Laser alignment of 4-pyranone at 5 GW/cm²

Treat 4-pyranone (SMILES O=c1ccocc1) as a rigid rotor with polarizabilities 12.72, 10.11 and 5.78 Å³ along its principal axes of inertia a, b and c (B3LYP/def2-SVPD), in a linearly polarized, nonresonant laser. With no angular momentum about the polarization, a state is a function of the polarization's direction n = (x, y, z) in that frame. In GHz, with L = −i n×∇ on the unit sphere, rounded rotational constants, a coupling of 0.3163 per Å³·GW/cm² and an isotropic shift dropped,

H = 5.85 L_x² + 2.7 L_y² + 1.85 L_z² − 11x² − 6.8y².

Ignoring nuclear spin, bound the ground level E, the distance δ to the lowest level that is odd under n → −n, and the alignment ⟨x²⟩. All claims are about this model, not about experiment.

Bounds, including derived ones, are rounded outwards (lower ones down, upper ones up). Percentages come from the printed numbers.

Write X = x², Y = y² and Z = z², so that X + Y + Z = 1. Since ‖(iL_x − w·yz)ψ‖² ≥ 0, L_x² ≥ w(Z − Y) − w²YZ for any real w, and cyclically for the other axes. The choices w = (−0.33, 1.21, −0.882) give

5.85 L_x² ≥ −1.9305(Z − Y) − 0.637065YZ,
2.7 L_y² ≥ 3.267(X − Z) − 3.95307ZX,
1.85 L_z² ≥ −1.6317(Y − X) − 1.4391594XY,

so H ≥ U ≈ −6.1013X − 6.5012Y − 5.1975Z − 0.6371YZ − 3.9531ZX − 1.4392XY. A quadratic on a triangle is lowest at a corner, or at a stationary point of an edge or of the inside. The corners give −6.1013, −6.5012 and −5.1975, and the stationary points −6.6893 at (0.614, 0, 0.386), −6.6888 at (0.361, 0.639, 0) and −6.6900 at (0.504, 0.277, 0.219). Hence E ≥ −6.691, where the potential alone gives −11.

The table shows what each square is worth, with the other w's optimized again. If the w's add to zero, U is the local energy of the exponential of a quadratic form, as in Barta's method. Slack is the distance to the best upper bound below, −6.3986591, relative to the zero-point energy 4.60.

choice | bound | slack
all three free | −6.691 | 6.4%
sum zero: (−0.33, 1.22, −0.89) | −6.691 | 6.4%
without 5.85 L_x² | −7.121 | 16%
without 2.7 L_y² | −7.72 | 29%
without 1.85 L_z² | −7.256 | 19%

Here the third free parameter gains almost nothing over Barta's form.

From above, a constant has energy −17.8/3, so E ≤ −5.933, too high by 10% of the zero-point energy. To converge, keep the spherical harmonics of one parity up to degree J (Ritz's upper bound), and among the rest replace the potential by −11. That lowers H and leaves only degree J + 2 coupled, while higher degrees lie above 1.85(J + 4)(J + 5) − 11.

J (even, odd) | E | odd level | δ | time
0, 1 | [−6.58, −5.93] | [−3.63, −3.40] | [2.30, 3.18] | 10 ms
2, 3 | [−6.3990, −6.3956] | [−3.59384, −3.59332] | [2.8017, 2.8057] | 10 ms
4, 5 | [−6.3986624, −6.3986591] | [−3.59380744, −3.59380716] | [2.80485, 2.80486] | 10 ms

This passes the three squares at J = 0. Without the laser δ would be 4.55, so it is now 0.62 of that. E is concave in the coefficient 11 of −x², with slope −⟨x²⟩. It is at least −6.35495 at 10.9 and −6.44255 at 11.1, and at most −6.39865 midway. So (−6.35495 + 6.39865)/0.1 ≤ ⟨x²⟩ ≤ (−6.39865 + 6.44255)/0.1, and the a axis of 4-pyranone has 0.4370 ≤ ⟨x²⟩ ≤ 0.4390. The last Ritz state has means (0.438, 0.301, 0.261) for (X, Y, Z), uncertified.

Gaps and ratios use the printed bounds unless stated. Intermediate decimals and uncertified values are each rounded from full precision.